Chiral Rabi model with a cross-Kerr term: sixth level of a sector

A doublet (σz = ±1, σ₊ = σ₋† = |↑⟩⟨↓|) couples to untruncated oscillators a and b. In units of a's quantum,
H = a†a + b†b + 0.5σz + 0.1a†a b†b + 0.8(aσ₊ + a†σ₋) + 0.8(b†σ₊ + bσ₋).
Enclose the sixth-lowest eigenvalue E among the states that H connects to |0,1,↓⟩ (no quanta in a, one in b).

Bounds are rounded outwards (lower ones down, upper ones up). Gaps come from the printed numbers.

aσ₊ annihilates |0,1,↓⟩, and b†σ₊ and a†σ₋ alternately generate |0,1,↓⟩, |0,2,↑⟩, |1,2,↓⟩, |1,3,↑⟩, |2,3,↓⟩, …. In this chain d(n) = ⟨n|H|n⟩ and β(n) = ⟨n−1|H|n⟩², counting sites from 0.
|j,j+1,↓⟩: d(2j) = j + (j+1) − 0.5 + 0.1j(j+1) = 0.1j² + 2.1j + 0.5, β(2j) = 0.64j.
|j,j+2,↑⟩: d(2j+1) = j + (j+2) + 0.5 + 0.1j(j+2) = 0.1j² + 2.2j + 2.5, β(2j+1) = 0.64(j+2).
Thus d = 0.5, 2.5, 2.7, 4.8, 5.1, 7.3, 7.7, 10, … and β = 0, 1.28, 0.64, 1.92, 1.28, 2.56, 1.92, 3.2, ….

For any weight q > 0, a link can lower the energy by at most qψ(n)² + (β/q)ψ(n−1)², by a completed square. So H ≥ diag R, with R(n) = d(n) − q(n) − β(n+1)/q(n+1) and q(0) = 0. For the tail, q(2j) = 0.64j and q(2j+1) = 0.5(j+2) give
R(2j) = 0.1j² + 2.1j + 0.5 − 0.64j − 1.28 = 0.1j² + 1.46j − 0.78,
R(2j+1) = 0.1j² + 2.2j + 2.5 − 0.5(j+2) − 1 = 0.1j² + 1.7j + 0.5.
Beyond site 11, R(n) ≥ R(12) = 11.58 ≥ x = 6.438, so there the pivots of H − x, eliminated inwards by p(n) = d(n) − x − β(n+1)/p(n+1), are at least q(n). From q(12) = 3.84, rounding down:
p(11): 9.562 − 3.84/3.84 → 8.562
p(10): 7.062 − 4.48/8.562 → 6.538
p(9): 6.462 − 3.2/6.538 → 5.972
p(8): 4.062 − 3.84/5.972 → 3.418
p(7): 3.562 − 2.56/3.418 → 2.813
p(6): 1.262 − 3.2/2.813 → 0.124
p(5): 0.862 − 1.92/0.124 → −14.622
p(4): −1.338 + 2.56/14.622 → −1.163
p(3): −1.638 + 1.28/1.163 → −0.538
p(2): −3.738 + 1.92/0.538 → −0.17
p(1): −3.938 + 0.64/0.17 → −0.174
p(0): −5.938 + 1.28/0.174 → 1.418
With five negative pivots, Sylvester's law of inertia allows at most five levels below x, so E ≥ 6.438.

Cutting the chain after site 11 can only raise each level (Ritz). At x = 6.44, rounding up:
p(11): 9.56 → 9.56
p(10): 7.06 − 4.48/9.56 → 6.592
p(9): 6.46 − 3.2/6.592 → 5.975
p(8): 4.06 − 3.84/5.975 → 3.418
p(7): 3.56 − 2.56/3.418 → 2.812
p(6): 1.26 − 3.2/2.812 → 0.123
p(5): 0.86 − 1.92/0.123 → −14.749
p(4): −1.34 + 2.56/14.749 → −1.166
p(3): −1.64 + 1.28/1.166 → −0.542
p(2): −3.74 + 1.92/0.542 → −0.197
p(1): −3.94 + 0.64/0.197 → −0.691
p(0): −5.94 + 1.28/0.691 → −4.087
Six are negative, so E < 6.44.

Likewise, with more digits and enough sites to converge, for levels 1 to 7:
level | uncoupled | lower | upper
1 | 0.5 | −0.0599 | −0.0598
2 | 2.5 | 1.6608 | 1.6609
3 | 2.7 | 3.1590 | 3.1591
4 | 4.8 | 3.8935 | 3.8936
5 | 5.1 | 5.6011 | 5.6012
6 | 7.3 | 6.4384 | 6.4385
7 | 7.7 | 8.1973 | 8.1974
Levels 3 and 4 stay at least 0.734 apart.

Levels 5 to 7 have the mean spacing D ≈ 1.30. Each row is a separate certificate, whose pivots keep more digits than the worked ones.
last site kept | lower (pivots) | upper (chain cut there) | gap/D | time
5 | 4.50 (tail) | 8.24 | 2.9 | 3 ms
6 | 6.38 | 6.97 | 0.45 | 4 ms
8 | 6.414 | 6.455 | 0.032 | 3 ms
9 | 6.4366 | 6.4399 | 0.0025 | 3 ms
11 | 6.438432 | 6.438446 | 1.1e-5 | 4 ms
13 | 6.438440409 | 6.438440427 | 1.4e-8 | 5 ms
(tail): set by the least R further out.

The uncertified eigenvector's largest weights are 33% on |3,4,↓⟩, 24% on |1,3,↑⟩ and 22% on |2,3,↓⟩, with ⟨a†a⟩ ≈ 2.26, ⟨b†b⟩ ≈ 3.64 and ⟨σz⟩ ≈ −0.244.